When do the charges 9 and −10 bind the state (2,1,0)?

An electron in ℝ³ has H = −½Δ − 9/r_A + 10/r_B in atomic units, with A and B fixed R apart. In ξ = (r_A+r_B)/R and η = (r_B−r_A)/R, that state has axial angular momentum m = 0, 2 nodes in ξ and one node in η. We enclose the critical distance R* beyond which its energy E is negative.

Bounds are rounded outwards (lower ones down, upper ones up). Gaps and percentages come from the printed bounds, and the last table's shares are rounded down.

Far apart it is A's n = 4 parabolic state with n₁ = 2 and n₂ = 1, and E ≈ −81/32 + 10/R − 20/(3R²), whose first two terms cancel at R = 320/81. By scaling, a level once bound stays so as R grows. At zero energy, 2r_Ar_B·H splits into X = −∂(ξ²−1)∂ + Rξ and Y = −∂(1−η²)∂ − 19Rη. The state is bound exactly when X's third eigenvalue α and Y's second β have α + β < 0.
Put κ² = 2R and x = κ(ξ−1). Expand in Laguerre functions, f = e^(−x/2) Σ cₖLₖ(x). X is the diagonal κ(2k+1) + κ²/2 + ¼, plus D†D with D = x d/dx + ½. D†D is a sum of squares, Σ ¼[k·cₖ₋₁ − (k+1)cₖ₊₁]². On series Σ (2l+1)uₗPₗ(η) of Legendre polynomials, Y has the form Σ [(2l+1)(l²+l−19R)uₗ² + 19R(l+1)(uₗ−uₗ₊₁)²]. Dropping squares lowers every eigenvalue, setting coefficients to zero raises it, and the negative pivots of Gaussian elimination count a form's negative eigenvalues. Forms are shown rounded, but their pivots come from the exact ones.

Take κ = 2, so R = 2, and drop the squares that reach k ≥ 6 or l ≥ 7. X − 14 leaves a tail ≥ 14.2 and
−9.75c₀² − 5.75c₁² − 1.75c₂² + 2.25c₃² + 6.25c₄² + 10.25c₅² + 0.25c₁² + 0.25(c₀ − 2c₂)² + 0.25(2c₁ − 3c₃)² + 0.25(3c₂ − 4c₄)² + 0.25(4c₃ − 5c₅)²,
with the pivots −9.50 (c₀), −4.50 (c₁), 1.53 (c₂), 9.00 (c₃), 4.35 (c₄), 13.7 (c₅), so α ≥ 14. Y + 14 leaves a tail ≥ 32.0 and this matrix:
l | diagonal | to l+1 | pivot
0 | 14 | −38 | 14.0
1 | 48 | −76 | −55.1
2 | 100 | −114 | 205
3 | 182 | −152 | 119
4 | 306 | −190 | 111
5 | 484 | −228 | 159
6 | 462 | – | 135
With one negative pivot, β ≥ −14, so R* ≥ 2.

Take κ = 2.1, so R = 2.205, and zero the coefficients with k ≥ 6 or l ≥ 7. X − 15.8 leaves the form
−11.25c₀² − 7.045c₁² − 2.845c₂² + 1.355c₃² + 5.555c₄² + 9.755c₅² + 0.25c₁² + 0.25(c₀ − 2c₂)² + 0.25(2c₁ − 3c₃)² + 0.25(3c₂ − 4c₄)² + 0.25(4c₃ − 5c₅)² + 0.25(5c₄)² + 0.25(6c₅)²,
with the pivots −11.0 (c₀), −5.80 (c₁), 0.428 (c₂), 7.99 (c₃), −5.24 (c₄), 21.9 (c₅), so α < 15.8. Y + 15.8 leaves this matrix:
l | diagonal | to l+1 | pivot
0 | 15.8 | −41.90 | 15.8
1 | 53.4 | −83.79 | −57.7
2 | 109 | −125.7 | 231
3 | 194.6 | −167.6 | 126
4 | 322.2 | −209.5 | 99.5
5 | 503.8 | −251.4 | 63.0
6 | 751.4 | – | −252
With 2 negative pivots, β < −15.8, so R* < 2.205.

With R tuned, longer cuts close in on R*:
Laguerre terms | Legendre terms | R* ≥ | R* < | gap/R* | time
4 | 3 | 1.16 | none | – | 9 ms
4 | 5 | 1.65 | 2.60 | 44% | 9 ms
6 | 7 | 2.101 | 2.176 | 3.5% | 10 ms
9 | 9 | 2.16007 | 2.16076 | 0.032% | 20 ms
13 | 11 | 2.1606080 | 2.1606177 | 0.00045% | 20 ms
19 | 11 | 2.16061494 | 2.16061522 | 1.3×10⁻⁵% | 40 ms
The estimate 320/81 was 83% too large.

Past 2.16, separation at E < 0 encloses the energy:
R | E | share of −81/32, at least | large-R series
2.4 | [−0.0668, −0.0667] | 2.6% | 0.478
2.8 | [−0.202, −0.201] | 7.9% | 0.190
3.5 | [−0.449, −0.448] | 17% | −0.218
4.3 | [−0.702, −0.701] | 27% | −0.566
6.5 | [−1.20, −1.19] | 47% | −1.15
11 | [−1.69, −1.68] | 66% | −1.68